Which operators carry a lower bound: one Si=S bond of the molecule C[SiH]=S with its C–Si bond stretched to 2.45 Å

The molecule CH₄SSi (SMILES C[SiH]=S), with its C–Si bond stretched from 1.89 to 2.45 Å. Bond lengths in Å: Si–S 1.98. We keep 4 electrons in 4 localized RHF/def2-SVP orbitals, and freeze the other 36. Filled in the mean field: 1 = σ(Si–S), 2 = π(Si–S). Empty: 3 = π*(Si–S), 4 = σ*(Si–S).

Let a_p and b_p remove an up and a down electron from orbital p, and E_pq = a_p†a_q + b_p†b_q. Then H = Σ h_pq E_pq + ½ Σ (pq|rs) (E_pq E_rs − δ_qr E_ps) is defined by these rounded integrals, with h_pq = h_qp and (pq|rs) = (qp|rs) = (rs|pq). Any others are set to zero. That can drop small repulsion integrals, apart from their mean field, which we add to h. With that and the rounding, this H is only a model of the active space. Energies are in millihartree.
h11 = −2057, h22 = −1514, h33 = −1135, h44 = −1144, h14 = 113, h23 = 104
(11|11) = 571, (11|22) = 402, (11|33) = 335, (11|44) = 439, (22|22) = 391, (22|33) = 303, (22|44) = 349, (33|33) = 335, (33|44) = 318, (44|44) = 386
(12|12) = 50, (13|13) = 15, (14|14) = 82, (23|23) = 70, (24|24) = 19, (34|34) = 23
(11|14) = −29, (11|23) = −19, (22|14) = −45, (22|23) = −59, (33|14) = 19, (33|23) = 22, (44|14) = −19, (44|23) = −15
(12|13) = 6, (12|24) = −6, (12|34) = 27, (13|24) = 15, (13|34) = 10, (14|23) = 57, (24|34) = 2

E₀ is the lowest energy of this finite-basis H for 4 electrons with total spin 0. ⟨H⟩ is linear in the moments γ_pq = ⟨E_pq⟩ and Γ(pq|rs) = ⟨E_pq E_rs⟩ − δ_qr γ_ps, the spin-free one- and two-electron reduced density matrices (RDMs). As H is real, we can take the state to be real, with γ_pq = γ_qp and Γ(pq|rs) = Γ(rs|pq) = Γ(qp|sr). Minimizing ⟨H⟩ over all values of the moments that meet a chosen set of necessary conditions is a semidefinite program, and gives a lower bound (the variational 2-RDM method, or bootstrap).

Our operators are the excitations E_pq, the triplet excitations M_pq = √6 b_p†a_q, the singlet pairs S_pq = b_q a_p + b_p a_q, the triplet pairs T_pq = √6 a_q a_p, the hole pairs S† and T†, and c_p = √2 a_p and c†. The square roots only clear fractions. Averaging a state over all directions of its spin leaves γ and Γ unchanged, so we always do so, for trial states too. Then γ and Γ determine the averages of our operators' products. Normal ordering gives
⟨E_pq†E_rs⟩ = δ_pr γ_qs + Γ(qp|rs)
⟨M_pq†M_rs⟩ = 3δ_pr γ_qs − Γ(qp|rs) − 2Γ(qs|rp)
⟨S_pq†S_rs⟩ = Γ(pr|qs) + Γ(ps|qr)
⟨T_pq†T_rs⟩ = Γ(pr|qs) − Γ(ps|qr)
For holes, add 2δ_pq w_rs + 2δ_rs w_pq − δ_ps w_rq − δ_rq w_ps to each Γ(pq|rs), where w = δ − γ.

The N-representability conditions that we impose are:
- Sum rules, two for the number of electrons and one for the total spin: R = Σ γ_pp − 4, R_pq = Σ_r Γ(pq|rr) − 3γ_pq and V_pq = Σ_r Γ(pr|rq) are zero.
- Box bounds: 0 ≤ γ_pp ≤ 2, 0 ≤ Γ(pp|qq) ≤ 4, and any other γ is within ±1 and Γ within ±2.
- ⟨A†A⟩ ≥ 0 for each single operator A above.
- The square O†O has ⟨O†O⟩ ≥ 0 for every real combination O of the operators in a chosen basis, so that their moment matrix ⟨A†B⟩ is positive semidefinite. It has a block for each type of operator, and the constant 1 counts as type E. Complete blocks give the P (S, T), Q (S†, T†) and G (E, M) conditions.

This H is small enough to diagonalize, so we do that first. To make a trial state, we take the main kets of the exact lowest state, and optimize and round their amplitudes. This trial state, which we don't normalize, gives an upper bound. In its kets, pq creates the singlet pair a_p†b_q† + a_q†b_p†, and pp creates a_p†b_p†.
ψ = 500|11 22⟩ − 72|11 33⟩ + 26|11 23⟩ − 25|22 44⟩ − 15|14 23⟩ + 11|12 34⟩ − 10|11 44⟩ + 6|14 33⟩ + 5|33 44⟩ − 4|22 33⟩
Its energy is U ≈ −4695.859, and its correlation energy, counted from its first ket, is 24. The orbitals hold 1.99, 1.95, 0.05 and 0.01 electrons. By the gap we mean U minus the lower bound, and by a gain or loss a rise or fall of the lower bound. We also use E₀ to judge our progress and decide when to stop.

We start with all 73 operators in the basis. The bound is then −4696.396, and the gap is 0.537. Adding the T1 and T2 conditions as well, ⟨O†O + OO†⟩ ≥ 0 for every cubic O, would leave 0.049. The question is which of our operators the bound needs, if we let the gap grow to a limit of about 3.2. Choices are made before rounding, and ties or very near ties are broken arbitrarily. Gains, losses and computed bounds follow from the rounded gaps, so a very small gain or loss shows as zero. Moments, matrix entries, weights and other diagnostics are each rounded from unrounded values, so they can disagree in the last digits, or show as zero when small. Numbers are computed in floating point unless they are called proved. Proved bounds are rounded outwards, and the windows between them come from the printed numbers, as do percentages. By the minimizer we mean the optimal moments, taken near their analytic centre if they aren't unique.

Leaving aside the smallest blocks:
block | operators | gap without it | gap with no other block
E | 17 | 39.6 | 21.45
M | 16 | 1.337 | 48.0
S | 10 | 0.733 | 663
S† | 10 | 1.175 | 601
T | 6 | 0.537 | 2083
T† | 6 | 0.537 | 2083

The dual solution is a certificate: it writes ⟨H⟩ as the bound plus nonnegative terms, such as weighted squares. A term's slack is its value in ψ, so the slacks add up to the gap and show where the bound, or ψ, falls short. In a tight certificate, an operator's square can therefore have a large weight only if the operator nearly annihilates ψ. A certificate's split into squares isn't unique, so squares that we quote in different places can come from different splits.

These are some of the certificate's main squares:
weight | operator | slack
328 | E14 + 0.23 E23 + 0.11 E32 + 0.17 + … | 0.14
121 | E12 + 0.55 E43 + 0.2 E13 − 0.16 E34 + … | 0.05
75 | E23 + 0.5 E33 + 0.34 E22 − 0.8 + … | 0.12
62 | S11† + 0.3 S22† + 0.06 S44† + 0.05 S33† + … | 0.01
28 | M14 + 0.79 M23 − 0.27 M33 − 0.18 M44 + … | 0.02
18 | S22† − 0.67 S23† − 0.17 S14† + 0.11 S33† + … | 0.03
13 | E33 + E22 + 0.03 E44 − 1.99 | 0.02
To see why E14 and E32 go together, note that E14|14 23⟩ = 2 E32|11 22⟩ and E14|12 34⟩ = −E32|11 22⟩. In ψ, |14 23⟩, |12 34⟩ and |11 22⟩ have amplitudes −15, 11 and 500, so they cancel in E14 + 0.082 E32. Its square averages to 0.0059 in ψ, against 0.019 for E14 alone.
Since E12 puts an electron into the nearly full σ(Si–S), it nearly annihilates ψ, and its square averages to only 0.015 there.
The sum E22 + E33 counts the electrons in π(Si–S) and π*(Si–S) together, and that number fluctuates much less than its parts: its variance is 0.0018 in ψ, against 0.092 for E33 alone.

We first remove the whole of blocks T, c and c†, which leaves a gap of 0.537. We then try removing each operator in turn, and drop E11, M11, M12, M13, M21, M24, M31, M34, M42, M43, S14, T12†, T13†, T24† and T34†, which add little. That leaves a gap of 0.537. From here we remove one operator at a time. Removing an operator is like adding an infinite ε to its diagonal entry in the moment matrix. As ε grows, the bound falls at the rate Z, the operator's diagonal entry in the certificate's Gram matrix. But Z shrinks as other operators take over, at first over the range r = −Z/(dZ/dε). So Zr is a rough guide to the loss. It is usually too low, and far too low if the others can't take over fully. One extra solve gives Z and r for every operator, from the interior-point solver's Hessian on the central path at a barrier weight of gap/200. The first time, we try every removal by solving again. After that we try the four with the least Zr, five at random, and those that lost least when last tried. We take the one that loses least, and the tables show it with a random sample of the others that we tried.

Next we remove these, with the gap after each: S24 → 0.541; M22 → 0.544; S13 → 0.549.

With 41 operators left, the gap is 0.549. We try 9 removals, and show 6.
operator | Z | r | Zr | loss
E14 | 325 | 0.24 | 78 | 24.46
E21 | 7.0 | 0.0038 | 0.027 | 0.198
E44 | 1.7 | 0.014 | 0.024 | 0.046
S34 | 14 | 0.0015 | 0.021 | 0.010
S14† | 1.0 | 0.010 | 0.010 | 0.011
S24† | 0.39 | 0.026 | 0.010 | 0.013
We remove S34, which takes a singlet pair from π*(Si–S) and σ*(Si–S).
The new minimizer has Γ(14|23) = −0.166 (−0.157 in ψ; coefficient 114 in ⟨H⟩, counting every term with this moment) and Γ(13|24) = 0.006 (0.014 in ψ; coefficient 30 in ⟨H⟩). For A = S34 and B = S12,
⟨A†A⟩ = Γ(33|44) + Γ(34|43) = 0.0122
⟨A†B⟩ = Γ(13|24) + Γ(14|23) = −0.1598, ⟨B†B⟩ = Γ(11|22) + Γ(12|21) = 1.94
So O = A + 0.08B has ⟨O†O⟩ = −0.0010, against 0.00060 in ψ.

Next we remove S12, which leaves a gap of 0.559.

With 39 operators left, the gap is 0.559. We try 9 removals, and show 7.
operator | Z | r | Zr | loss
E22 | 23 | 0.0030 | 0.069 | 0.077
E31 | 0.053 | 0.71 | 0.038 | 0.063
S23 | 1.3 | 0.0054 | 0.007 | 0.021
S13† | 2.0 | 0.0059 | 0.012 | 0.019
S14† | 0.84 | 0.010 | 0.008 | 0.009
S22† | 27 | 0.0059 | 0.16 | 0.808
T23† | 39 | 0.0058 | 0.23 | 0.349
We remove S14†, which puts a singlet pair into σ(Si–S) and σ*(Si–S).

With 38 operators left, the gap is 0.568. We try 13 removals, and show 6.
operator | Z | r | Zr | loss
E42 | 0.19 | 1.1 | 0.21 | 0.312
M44 | 1.4 | 0.016 | 0.022 | 0.049
S23 | 2.1 | 0.0070 | 0.015 | 0.073
S11† | 70 | 0.010 | 0.70 | 1.372
S13† | 2.3 | 0.0065 | 0.015 | 0.022
S24† | 0.45 | 0.028 | 0.013 | 0.017
We remove S24†, which puts a singlet pair into π(Si–S) and σ*(Si–S). That makes E22 matter more: its loss rises from 0.105 to 0.312.
The new minimizer has Γ(12|31) = −0.092 (−0.086 in ψ; coefficient 12 in ⟨H⟩). For A = S12†, B = S13†, C = S24† and D = S34†,
⟨A†A⟩ = 2 − γ11 − γ22 + Γ(11|22) + Γ(12|21) = 0.01327
⟨A†B⟩ = −γ23 + Γ(11|23) + Γ(12|31) = −0.00195, ⟨B†B⟩ = 2 − γ11 − γ33 + Γ(11|33) + Γ(13|31) = 0.0054
⟨A†C⟩ = −γ14 + Γ(12|24) + Γ(14|22) = 0.0115, ⟨B†C⟩ = Γ(12|34) + Γ(14|32) = 0.0021, ⟨C†C⟩ = 2 − γ22 − γ44 + Γ(22|44) + Γ(24|42) = 0.049
⟨A†D⟩ = Γ(13|24) + Γ(14|23) = −0.1592, ⟨B†D⟩ = −γ14 + Γ(13|34) + Γ(14|33) = 0.011, ⟨C†D⟩ = −γ23 + Γ(23|44) + Γ(24|43) = −0.088, ⟨D†D⟩ = 2 − γ33 − γ44 + Γ(33|44) + Γ(34|43) = 1.939
So O = A + 0.2B − 0.1C + 0.08D has ⟨O†O⟩ = −0.00049, against 0.00048 in ψ.

With 37 operators left, the gap is 0.585. We try 8 removals.
operator | Z | r | Zr | loss
E21 | 12 | 0.0055 | 0.066 | 0.258
E44 | 1.4 | 0.016 | 0.022 | 0.043
M14 | 31 | 0.0040 | 0.12 | 1.663
M44 | 1.5 | 0.019 | 0.029 | 0.058
S22 | 0.18 | 0.53 | 0.10 | 0.325
S23 | 2.0 | 0.0074 | 0.015 | 0.069
S12† | 43 | 0.027 | 1.2 | 0.378
S13† | 1.9 | 0.0071 | 0.013 | 0.020
We remove S13†, which puts a singlet pair into σ(Si–S) and π*(Si–S).
The new minimizer has Γ(12|31) = −0.092 (−0.086 in ψ; coefficient 12 in ⟨H⟩) and γ23 = 0.090 (0.084 in ψ; coefficient 208 in ⟨H⟩). For A = S12†, B = S13† and C = S34†,
⟨A†A⟩ = 2 − γ11 − γ22 + Γ(11|22) + Γ(12|21) = 0.0131
⟨A†B⟩ = −γ23 + Γ(11|23) + Γ(12|31) = −0.0034, ⟨B†B⟩ = 2 − γ11 − γ33 + Γ(11|33) + Γ(13|31) = 0.0057
⟨A†C⟩ = Γ(13|24) + Γ(14|23) = −0.1592, ⟨B†C⟩ = −γ14 + Γ(13|34) + Γ(14|33) = 0.011, ⟨C†C⟩ = 2 − γ33 − γ44 + Γ(33|44) + Γ(34|43) = 1.94
So O = A + 0.4B + 0.08C has ⟨O†O⟩ = −0.0011, against 0.0016 in ψ.

With 36 operators left, the gap is 0.605. We try 8 removals, and show 6.
operator | Z | r | Zr | loss
E33 | 24 | 0.0039 | 0.094 | 0.375
E44 | 0.46 | 0.021 | 0.010 | 0.028
M44 | 1.4 | 0.022 | 0.031 | 0.055
S11 | 0.072 | 1.1 | 0.079 | 0.171
S23 | 2.3 | 0.0067 | 0.015 | 0.069
S22† | 27 | 0.0076 | 0.21 | 0.783
We remove E44, which counts the electrons in σ*(Si–S).
The new minimizer has Γ(14|32) = 0.0324 (0.0307 in ψ; coefficient 114 in ⟨H⟩) and γ14 = −0.023 (−0.011 in ψ; coefficient 226 in ⟨H⟩). For A = E14, B = E23, C = E44 and D = 1,
⟨A†A⟩ = γ44 + Γ(14|41) = 0.02062
⟨A†B⟩ = Γ(14|32) = 0.03242, ⟨B†B⟩ = γ33 + Γ(23|32) = 0.0675
⟨A†C⟩ = Γ(14|44) = 0.0022, ⟨B†C⟩ = Γ(23|44) = −0.0036, ⟨C†C⟩ = γ44 + Γ(44|44) = 0.022
⟨A†D⟩ = γ14 = −0.0232, ⟨B†D⟩ = γ23 = 0.0895, ⟨C†D⟩ = γ44 = 0.015, ⟨D†D⟩ = 1
So O = A − 0.6B − 0.2C + 0.08D has ⟨O†O⟩ = −0.0012, against 0.0011 in ψ.

With 35 operators left, the gap is 0.633. We try 12 removals, and show 7.
operator | Z | r | Zr | loss
E21 | 13 | 0.0072 | 0.094 | 0.307
E22 | 24 | 0.0051 | 0.12 | 0.442
S11 | 0.089 | 1.3 | 0.12 | 0.212
S23 | 1.8 | 0.0067 | 0.012 | 0.060
S33 | 6.5 | 0.0062 | 0.040 | 0.422
S23† | 5.1 | 0.0070 | 0.036 | 0.054
S33† | 0.29 | 0.29 | 0.084 | 0.616
We remove S23†, which puts a singlet pair into π(Si–S) and π*(Si–S). That makes E22 matter more: its loss rises from 0.442 to 2.59.
The new minimizer has Γ(12|13) = 0.005 (0.001 in ψ; coefficient 12 in ⟨H⟩) and Γ(22|23) = 0.108 (0.100 in ψ; coefficient −118 in ⟨H⟩). For A = S11†, B = S23†, C = S22† and D = S44†,
⟨A†A⟩ = 4 − 4γ11 + 2Γ(11|11) = 0.0111
⟨A†B⟩ = 2Γ(12|13) = 0.0097, ⟨B†B⟩ = 2 − γ22 − γ33 + Γ(22|33) + Γ(23|32) = 0.023
⟨A†C⟩ = 2Γ(12|12) = 0.006, ⟨B†C⟩ = −2γ23 + 2Γ(22|23) = 0.040, ⟨C†C⟩ = 4 − 4γ22 + 2Γ(22|22) = 0.089
⟨A†D⟩ = 2Γ(14|14) = −0.207, ⟨B†D⟩ = 2Γ(24|34) = −0.004, ⟨C†D⟩ = 2Γ(24|24) = −0.09, ⟨D†D⟩ = 4 − 4γ44 + 2Γ(44|44) = 3.95
So O = A − 0.7B + 0.3C + 0.06D has ⟨O†O⟩ = −0.010, against 0.0066 in ψ.

With 34 operators left, the gap is 0.687. We try 12 removals, and show 5.
operator | Z | r | Zr | loss
M33 | 7.0 | 0.022 | 0.15 | 0.383
M41 | 0.14 | 2.9 | 0.41 | 0.951
S23 | 6.7 | 0.0068 | 0.046 | 0.072
S11† | 76 | 0.026 | 2.0 | 1.621
S34† | 0.29 | 1.1 | 0.32 | 0.426
We remove S23, which takes a singlet pair from π(Si–S) and π*(Si–S). That makes E22 matter more: its loss rises from 2.59 to 3.55.
The new minimizer has Γ(24|34) = −0.0068 (−0.002 in ψ; coefficient 4 in ⟨H⟩), Γ(11|11) = 1.98, Γ(12|13) = 0.007, Γ(14|14) = −0.104, Γ(22|33) = 0.012, Γ(23|32) = 0.010 and Γ(44|44) = 0.0072. For O = S44 + 0.5 S23 + 0.05 S11,
⟨O†O⟩ = 2Γ(44|44) + 0.25[Γ(22|33) + Γ(23|32)] + 0.005Γ(11|11) + 2Γ(24|34) + 0.2Γ(14|14) + 0.1Γ(12|13) = 0.0144 + 0.0055 + 0.0099 − 0.0136 − 0.0208 + 0.0007 = −0.0039, against 0.0036 in ψ.

With 33 operators left, the gap is 0.759. We try 11 removals, and show 6.
operator | Z | r | Zr | loss
E21 | 10 | 0.0084 | 0.084 | 0.781
E24 | 104 | 0.024 | 2.5 | 5.65
E31 | 0.059 | 0.94 | 0.055 | 0.102
M44 | 0.92 | 0.086 | 0.079 | 54.9
S22† | 3.8 | 0.016 | 0.061 | 0.649
T23† | 27 | 0.0074 | 0.20 | 0.317
We remove E31, which moves an electron from σ(Si–S) to π*(Si–S). That makes E43 matter more: its loss rises from 0.467 to 0.810.
The new minimizer has Γ(34|43) = −0.001 (0.002 in ψ; coefficient 23 in ⟨H⟩) and γ14 = −0.027 (−0.011 in ψ; coefficient 226 in ⟨H⟩). For A = E34, B = E21 and C = E31,
⟨A†A⟩ = γ44 + Γ(34|43) = 0.0141
⟨A†B⟩ = Γ(12|34) = −0.0280, ⟨B†B⟩ = γ11 + Γ(12|21) = 0.0593
⟨A†C⟩ = γ14 + Γ(13|34) = −0.019, ⟨B†C⟩ = Γ(12|31) = −0.095, ⟨C†C⟩ = γ11 + Γ(13|31) = 1.93
So O = A + 0.5B + 0.04C has ⟨O†O⟩ = −0.0013, against 0.0017 in ψ.

With 32 operators left, the gap is 0.861. We try 13 removals, and show 5.
operator | Z | r | Zr | loss
S11 | 0.10 | 1.6 | 0.16 | 0.255
S22 | 0.21 | 1.3 | 0.27 | 0.382
S22† | 7.0 | 0.0047 | 0.033 | 0.938
S33† | 0.21 | 0.26 | 0.055 | 1.460
T23† | 38 | 0.0089 | 0.34 | 0.422
We remove S11, which takes a singlet pair from σ(Si–S).
The new minimizer has Γ(24|24) = −0.065 (−0.039 in ψ; coefficient 19 in ⟨H⟩), Γ(34|34) = 0.0045 (0.0063 in ψ; coefficient 23 in ⟨H⟩), Γ(11|11) = 1.98, Γ(12|12) = 0.01, Γ(13|13) = −0.026, Γ(14|14) = −0.105, Γ(22|22) = 1.93, Γ(23|23) = −0.282, Γ(33|33) = 0.048 and Γ(44|44) = 0.0062. For O = S44 + 0.6 S33 + 0.1 S22 + 0.06 S11,
⟨O†O⟩ = 2Γ(44|44) + 0.72Γ(33|33) + 0.02Γ(22|22) + 0.0072Γ(11|11) + 2.4Γ(34|34) + 0.4Γ(24|24) + 0.24Γ(14|14) + 0.24Γ(23|23) + 0.144Γ(13|13) + 0.024Γ(12|12) = 0.0998 (diagonal) − 0.1116 (cross terms) = −0.0118, against 0.0007 in ψ.

With 31 operators left, the gap is 1.116. We try 10 removals, and show 7.
operator | Z | r | Zr | loss
E21 | 4.1 | 0.016 | 0.066 | 24.24
E34 | 6.3 | 0.0035 | 0.022 | 40.0
E41 | 2.2 | 1.7 | 3.7 | 7.96
S22 | 0.19 | 0.63 | 0.12 | 0.129
S33 | 4.9 | 0.017 | 0.083 | 0.129
S44 | 8.8 | 0.012 | 0.11 | 0.129
S12† | 43 | 0.055 | 2.4 | 0.355
We remove S22, which takes a singlet pair from π(Si–S).
The new minimizer has Γ(24|24) = −0.081 (−0.04 in ψ; coefficient 19 in ⟨H⟩), Γ(34|34) = −0.001 (0.006 in ψ; coefficient 23 in ⟨H⟩), Γ(22|22) = 1.93, Γ(23|23) = −0.283, Γ(33|33) = 0.048 and Γ(44|44) = 0.005. For O = S44 + 0.8 S33 + 0.16 S22,
⟨O†O⟩ = 2Γ(44|44) + 1.28Γ(33|33) + 0.0512Γ(22|22) + 3.2Γ(34|34) + 0.64Γ(24|24) + 0.512Γ(23|23) = 0.010 + 0.061 + 0.099 − 0.003 − 0.052 − 0.145 = −0.030, against 0.016 in ψ.

Next we remove these, with the gap after each: S33 → 1.245; S44 → 1.245.

With 28 operators left, the gap is 1.245. We try 8 removals, and show 6.
operator | Z | r | Zr | loss
E21 | 4.4 | 0.021 | 0.092 | 24.22
E23 | 82 | 0.19 | 16 | 44.9
E33 | 92 | 0.072 | 6.6 | 1.392
E34 | 6.2 | 0.018 | 0.11 | 76.9
T14† | 15 | 0.0052 | 0.078 | 0.121
T23† | 7.6 | 0.011 | 0.084 | 0.121
We remove T14†, which puts a triplet pair into σ(Si–S) and σ*(Si–S).
The new minimizer has Γ(12|43) = −0.012 (−0.004 in ψ; coefficient 54 in ⟨H⟩) and γ44 = 0.0159 (0.0139 in ψ). For A = T14† and B = T23†,
⟨A†A⟩ = 6 − 3γ11 − 3γ44 + Γ(11|44) − Γ(14|41) = 0.002
⟨A†B⟩ = Γ(12|43) − Γ(13|42) = −0.011, ⟨B†B⟩ = 6 − 3γ22 − 3γ33 + Γ(22|33) − Γ(23|32) = 0.004
So O = A + 0.9B has ⟨O†O⟩ = −0.015, against 0.0009 in ψ.

Next we remove T23†, which leaves a gap of 1.366.

With 26 operators left, the gap is 1.366. We try 14 removals, and show 8.
operator | Z | r | Zr | loss
E12 | 158 | 0.044 | 7.0 | 4.91
E13 | 56 | 0.0044 | 0.25 | 124.0
E21 | 2.8 | 0.012 | 0.034 | 24.10
E22 | 105 | 0.064 | 6.7 | 3.93
M41 | 0.22 | 3.9 | 0.86 | 1.122
S12† | 45 | 0.043 | 1.9 | 0.409
S22† | 26 | 0.036 | 0.94 | 1.614
S33† | 0.69 | 1.5 | 1.0 | 30.2
We remove S12†, which puts a singlet pair into σ(Si–S) and π(Si–S). That makes M32 matter more: its loss rises from 1.435 to 5.13.
The new minimizer has Γ(11|22) = 3.856 (3.873 in ψ). For A = S12† and B = S34†,
⟨A†A⟩ = 2 − γ11 − γ22 + Γ(11|22) + Γ(12|21) = 0.002
⟨A†B⟩ = Γ(13|24) + Γ(14|23) = −0.163, ⟨B†B⟩ = 2 − γ33 − γ44 + Γ(33|44) + Γ(34|43) = 1.94
So O = A + 0.1B has ⟨O†O⟩ = −0.011, against 0.0019 in ψ.

Next we remove S34†, which leaves a gap of 1.775.

With 24 operators left, the gap is 1.775. We try 12 removals, and show 7.
operator | Z | r | Zr | loss
E13 | 45 | 0.0035 | 0.16 | 124.0
E33 | 94 | 0.031 | 2.9 | 1.85
E34 | 13 | 0.013 | 0.17 | 77.4
E41 | 2.4 | 1.9 | 4.6 | 8.95
M32 | 0.54 | 3.6 | 1.9 | 5.13
M44 | 1.0 | 0.16 | 0.16 | 55.0
S44† | 0.26 | 2.4 | 0.62 | 1.120
We remove S44†, which puts a singlet pair into σ*(Si–S).

Every removal that we try now would take the gap past our limit, so we stop. A check of all the removals shows that the cheapest, of S22†, would raise it to 4.03. We end with these 23 operators, for which the bound is −4698.754 and the gap is 2.895:
Block E: all but E11, E31 and E44
Block M: M14, M23, M32, M33, M41, M44
Block S†: S11†, S22†, S33†

Losses don't add. Two operators that can stand in for each other lose more together than the sum, and two that need each other lose less. We try a random 40 of the 186 pairs that share an orbital or a block. These are the three that lose most relative to the sum, the two that lose least, and three more at random:
A | B | without A | without B | without both
1 | E33 | 4.27 | 2.07 | 57.4
E12 | E41 | 5.07 | 10.52 | 13.33
E22 | E33 | 4.85 | 2.07 | 142.1
E41 | M41 | 10.52 | 3.71 | 162.7
E43 | M33 | 48.4 | 2.33 | 50.6
E43 | M44 | 48.4 | 55.0 | 103.3
S11† | S22† | 29.6 | 1.13 | 29.7
S11† | S33† | 29.6 | 29.5 | 29.7

For comparison, a greedy search upwards from an empty basis picks these, with the gap after each: E14, E23, E32 and E33 → 1186; E41 → 1030; S14†, S22† and S23† → 681; S11† → 552; S44† → 446; S33† → 356; E12, E34 and E43 → 169.1; E42 → 94.4; E13 → 36.3; E44 → 14.57; S12† and S34† → 5.50; E11 → 4.46; E24 → 3.50; S24† → 2.631; the constant → 2.359.

For a proof in whole numbers, we take the conditions that we chose, and leave out operators or split blocks wherever that loses little. We then search for whole numbers near their sum-of-squares certificate for 20⟨H⟩, by lattice reduction and simulated annealing, having found nothing good enough for 4⟨H⟩ or 10⟨H⟩. Each Gram matrix Z below is given by its lower triangle. It is positive semidefinite, since in Gaussian elimination every pivot is positive, and so Σ Z_AB ⟨A†B⟩ ≥ 0.

1: 10504
E14: 854 5980
E22: −5298 −490 2676
E33: −5069 462 2539 2611
E23: 1079 1638 −624 −100 1840
E32: 238 725 −136 15 392 115
E41: 123 514 −73 33 268 80 56
Pivots: 10504, 5911, 3.2, 11, 21, 0.07, 0.02

E12: 3615
E24: −141 2584
E13: 160 300 1070
E43: 1696 61 0 837
E34: 593 −29 200 230 183
E21: −124 251 120 −53 0 41
E42: −127 190 6 −51 −21 21 18
Pivots: 3615, 2579, 1027, 27, 17, 1.8, 0.07

M14: 1342
M23: 570 599
M33: −247 −356 227
M44: −74 −91 56 15
M32: −95 −74 41 11 10
M41: −102 −52 25 7 8 8
Pivots: 1342, 357, 4.9, 0.93, 0.07, 0.02

S11†: 590
S22†: 312 190
S33†: 75 43 10
Pivots: 590, 25, 0.02

Sum rules: −20068 R + 6270 R11 − 674 R14 + 1770 R22 − 760 R23 + 430 R33 + 5210 R44 − 1740 V11 − 488 V14 − 916 V22 − 80 V23 + 970 V33 − 1306 V44
Subtract the averages of all these from 20⟨H⟩. For example, these coefficients of 20⟨H⟩ split as follows:
γ23: 4160 = 1634 (E) + 246 (M) + 2280 (sum rules)
Γ(12|21): 1000 = 3656 (E) − 2656 (sum rules)
Γ(14|23): 2280 = 1986 (E) + 294 (M)
Γ(22|23): −2360 = −1520 (E) − 840 (sum rules)
Γ(23|23): 1400 = 784 (E) + 444 (M) + 172 (S†)
The remainder is −93936 − 23γ11 + 2Γ(11|14) + 832Γ(33|44) + Γ(44|44), which by the box bounds is at least −93986.
So E₀ ≥ −93986/20. The computed bound was −4698.754, so this shorter proof gives up 0.546.

With the trial state, we have proved −4699.30 ≤ E₀ ≤ −4695.85, a window of 3.45, or 14% of ψ's correlation energy. Our earlier diagonalization gave E₀ ≈ −4695.91, so the lower bound is off by 3.39 and the upper by 0.06.